The scattering parameter of the Yukawa potential in two dimensions, |m| = 1, bounded by its Born series

In the continuum in two dimensions, H = −∇² + g v(r) (ħ = 1, mass ½), with v(r) = e^(−r)/r. At zero energy and |m| = 1 the radial function R approaches r − a/r. How tightly do N Born terms confine a at g = −3.7 and g = 60, and what changes with |m| = 2?

Bounds are rounded outwards (lower ones down, upper ones up), as is the limit on the eigenvalues x, but coefficients in formulas go to the nearest. Percentages, except shares of μ, come from the printed numbers.

In the Born series a = m₀g − m₁g² + m₂g³ − …, each order inserts v and the zero-energy Green function min(r, s)/(2 max(r, s)) once more. Piecewise Taylor polynomials enclose these nested integrals in 0.5 s:

m₀ = ∫ r³ v dr/2 = 1
m₁ ≈ 0.1250000, m₂ ≈ 0.02282563, m₃ ≈ 0.004599897, m₄ ≈ 0.0009579623, m₅ ≈ 0.0002019415, m₆ ≈ 0.00004277150

These are moments of a positive measure μ on the eigenvalues x of the Birman–Schwinger kernel K = √v (−∇²)⁻¹ √v, and a = ∫ g dμ/(1 + gx). Here Tr K = 1/2 = 0.5 and Tr K² ≈ 0.056853, which exceeds each x², so 0 < x < 1/4.1. For g > −4.1, Jensen's inequality for dμ shows that 1.00000g/(1 + 0.125000g) is below a for repulsion and above it for attraction. For x dμ it gives a ≤ 1.00000g − 0.125000g²/(1 + 0.182605g). For (1 − 4.1x)dμ, whose mean is (m₁ − 4.1m₂)/(m₀ − 4.1m₁) ≈ 0.0644409, it gives a ≥ 0.662551g/(1 + 0.0644409g) + 0.337449g/(1 + 10g/41). With m₀m₂ − m₁² ≈ 0.0072006, m₀m₃ − m₁m₂ ≈ 0.0017467 and m₁m₃ − m₂² ≈ 0.000053978, the two-point Gauss rule sharpens the first formula to (1.00000g + 0.117575g²)/(1 + 0.242575g + 0.00749625g²). Decimals are shown rounded, while these formulas, the Born sums and the bounds use unrounded ones. The tables use such rules for N moments, fixing nodes at the ends of the range as needed (Radau, Lobatto), and gaps are relative to a as found by direct integration.

At g = −3.7 the sector has no bound state, since 3.7 < 4.1:
N | Born sum | lower | upper | gap
1 | −3.700 | −38.0 | −3.7 | 326%
2 | −5.411 | −21.3 | −6.8 | 138%
3 | −6.567 | −16.1 | −8.9 | 69%
4 | −7.430 | −13.8 | −10.19 | 34%
5 | −8.094 | −11.9 | −10.458 | 14%
6 | −8.612 | −10.82 | −10.5035 | 3.0%
7 | −9.018 | −10.540 | −10.50753 | 0.31%
Direct integration (uncertified) gives −10.50789, so the four-term sum misses by 29% and the Gauss rule by 3.0%.

At g = 60 the series diverges, its radius being below m₀/m₁ ≈ 8.000:
N | Born sum | lower | upper | gap
1 | 60.00 | 3.8 | 60.0 | 418%
2 | −390.0 | 7.0 | 31.3 | 181%
3 | 4540 | 9.4 | 22.4 | 97%
4 | −55070 | 11.3 | 18.9 | 56%
5 | 689800 | 11.8 | 15.2 | 25%
6 | −8732000 | 13.01 | 14.8 | 13%
7 | 1.110×10⁸ | 13.08 | 13.71 | 4.7%
Direct integration (uncertified) gives 13.46, so the upper bound has 72% of the slack at N = 4.

With |m| = 2, R approaches r² − a/r²:
m₀ = ∫ r⁵ v dr/4 = 6
m₁ ≈ 0.09375000, m₂ ≈ 0.003662077, m₃ ≈ 0.0001920370
Now Tr K = 1/4 = 0.25 and Tr K² ≈ 0.0075931, so 0 < x < 1/11.4. For g > −11.4, 5.60508g/(1 + 0.0105455g) + 0.394916g/(1 + 5g/57) ≤ a ≤ 6.00000g − 0.0937500g²/(1 + 0.0390621g). At g = −3.7 that is −23.745 ≤ a ≤ −23.700, around the integrated −23.7153, a gap of 0.19% instead of 69%. The Gauss rule (6.00000g + 0.274396g²)/(1 + 0.0613577g + 0.000348367g²) gives a ≤ −23.7140. Numerically, the largest x is 1/14.81 instead of 1/4.706, and its share of μ 7.8% instead of 46%.